Bounds on the magnetization of the extended Hubbard model on the frustrated diamond chain at n = 14/9

Spin-½ electrons move on an infinite one-dimensional lattice with sites A, B and C in each cell. Each cell's bonds, with the far end's cell offset in brackets, are of two types:
  α (sides): A–B, A–C, B–A(1), C–A(1), with t = 1
  β (short diagonals): B–C, with t = −1
Coordination numbers are 4 for A, and 3 for B and C.

  H = Σ_bonds [−t T_ij + V n_i n_j] + Σ_sites U d_i,

with T_ij = Σ_σ (c†_iσ c_jσ + h.c.), n_i = n_i↑ + n_i↓ and d_i = n_i↑ n_i↓. Here V = 0.5 and U = 3. There are n = 14/9 electrons per site, or 14/3 per cell. Let m be twice the total Sᶻ per site, and e(m) the lowest energy per site at that m. How large can m be in a ground state, with and without a field term −b m?

Bounds are rounded outwards (lower ones down, upper ones up), the lines' intercepts down and trial values Φ up. Percentages come from the printed numbers, and the percentage of saturation is rounded up.

Lower bounds come from Anderson's argument. In a symmetry-averaged state equivalent terms have equal means, so one cell of H − μ Σ n_i − 2bSᶻ has the same mean as any cluster operator h with the same total coefficient for each type of term. That mean is at least the lowest level of h over all particle numbers. The equivalent sites are B ~ C. The coefficients are optimized on the sites A0 B0 C0 A1, and then on A0 B0 C0 A1 B1 C1 A2 B2, in 11 s a point. Sites are named by position, so B1 is site B of cell 1. Upper bounds are from matrix-product states of bond dimension up to 56. The gap between the two is given relative to the energy 1.260 that the lowest trial state gains over uncorrelated sites, filled at random so as to minimize just the on-site terms. These have energy 3.683.

At m = 1/9, with sites numbered from 1 as listed, the coefficients on four sites, at μ = 7.63 and b = 1.13, round to
  h = −4(T_12 + T_13 + T_24 + T_34)/4 + T_23 + 3(d_1 + d_4)/2 + 6(d_2 + d_3)/2 + 2(n_1 n_2 + n_1 n_3 + n_2 n_4 + n_3 n_4)/4 + 0.5 n_2 n_3 − 7.63(n_1 + n_4)/2 − 15.26(n_2 + n_3)/2 − 2.26(Sᶻ_1 + Sᶻ_4)/2 − 4.52(Sᶻ_2 + Sᶻ_3)/2.
With 0, 1, 2, … electrons the lowest levels are about 0.00, −9.76, −17.95, −22.28, −26.04, −28.52, −29.163, −29.159, −26.78. The proved minimum gives e ≥ [−29.1630 + 7.63 × 14/3 + 1.13 × 1/3]/3 ≥ 2.273.

At m = 1/3, the coefficients on four sites, at μ = 6.513 and b = 1.314, round to
  h = −4(T_12 + T_13 + T_24 + T_34)/4 + T_23 + 3(d_1 + d_4)/2 + 6(d_2 + d_3)/2 + 2(n_1 n_2 + n_1 n_3 + n_2 n_4 + n_3 n_4)/4 + 0.5 n_2 n_3 − 6.513(n_1 + n_4)/2 − 13.026(n_2 + n_3)/2 − 2.628(Sᶻ_1 + Sᶻ_4)/2 − 5.256(Sᶻ_2 + Sᶻ_3)/2.
The levels are about 0.00, −8.83, −16.17, −19.51, −22.08, −24.089, −24.089, −23.48, −20.08. The proved minimum gives e ≥ [−24.0894 + 6.513 × 14/3 + 1.314]/3 ≥ 2.539.

The table's other lower bounds, including all those on 8 sites, come from separate certificates that are not shown. Unless stated otherwise, what follows uses the better lower bound in each row. Full polarization is m = 4/9. Each certificate holds at every m, as a line of slope b below e(m).
m | lower bound, 4 sites | lower bound, 8 sites | upper bound | gap | the better bound's line
0 | 2.180 | 2.367 | 2.423 | 4.4% | 2.367
1/9 | 2.273 | 2.397 | 2.451 | 4.3% | 2.335 + 0.554m
2/9 | 2.400 | 2.485 | 2.532 | 3.7% | 2.237 + 1.113m
1/3 | 2.539 | 2.623 | 2.662 | 3.1% | 2.145 + 1.432m
4/9 | 2.701 | 2.797 | 2.825 | 2.2% | –
At full polarization any large enough b will do, so no line is listed.

Without a field, no line may lie above a trial energy at the ground state's m. Here the state with m = 0 reaches 2.423, so m ≤ (2.423 − 2.335)/0.554 ≤ 0.16. That is 36% of saturation at most. By convexity and spin reversal e(0) is the minimum, so full polarization costs at least 2.797 − 2.423 = 0.374 and at most 2.825 − 2.367 = 0.458 per site. To beat the state with m = 1/3, saturation needs b ≥ (2.797 − 2.662)/(1/9) ≥ 1.215.

In a field, m minimizes e − bm. A line a + sm and a trial value Φ of e − bm then require a + (s − b)m ≤ Φ.
  At b = 0.3 the state with m = 1/9 reaches 2.418, so m ≤ (2.418 − 2.237)/(1.113 − 0.3) ≤ 0.23.
  At b = 0.6 the state with m = 1/9 reaches 2.385, so m ≤ (2.385 − 2.145)/(1.432 − 0.6) ≤ 0.29.
  At b = 0.9 the state with m = 2/9 reaches 2.332, so m ≥ (2.332 − 2.367)/(0 − 0.9) ≥ 0.03 and m ≤ (2.332 − 2.145)/(1.432 − 0.9) ≤ 0.36.
  At b = 1.1 the state with m = 2/9 reaches 2.288, so m ≥ (2.288 − 2.335)/(0.554 − 1.1) ≥ 0.08 and m ≤ (2.288 − 2.145)/(1.432 − 1.1) ≤ 0.44.

Convexity also brackets the field that holds a given m between chords (lower limits under 0.01 are left out):
  m = 1/9: b ≤ (2.662 − 2.397)/(2/9) ≤ 1.20
  m = 2/9: b ≥ (2.485 − 2.451)/(1/9) ≥ 0.30 and b ≤ (2.825 − 2.485)/(2/9) ≤ 1.53
  m = 1/3: b ≥ (2.623 − 2.532)/(1/9) ≥ 0.81 and b ≤ (2.825 − 2.623)/(1/9) ≤ 1.82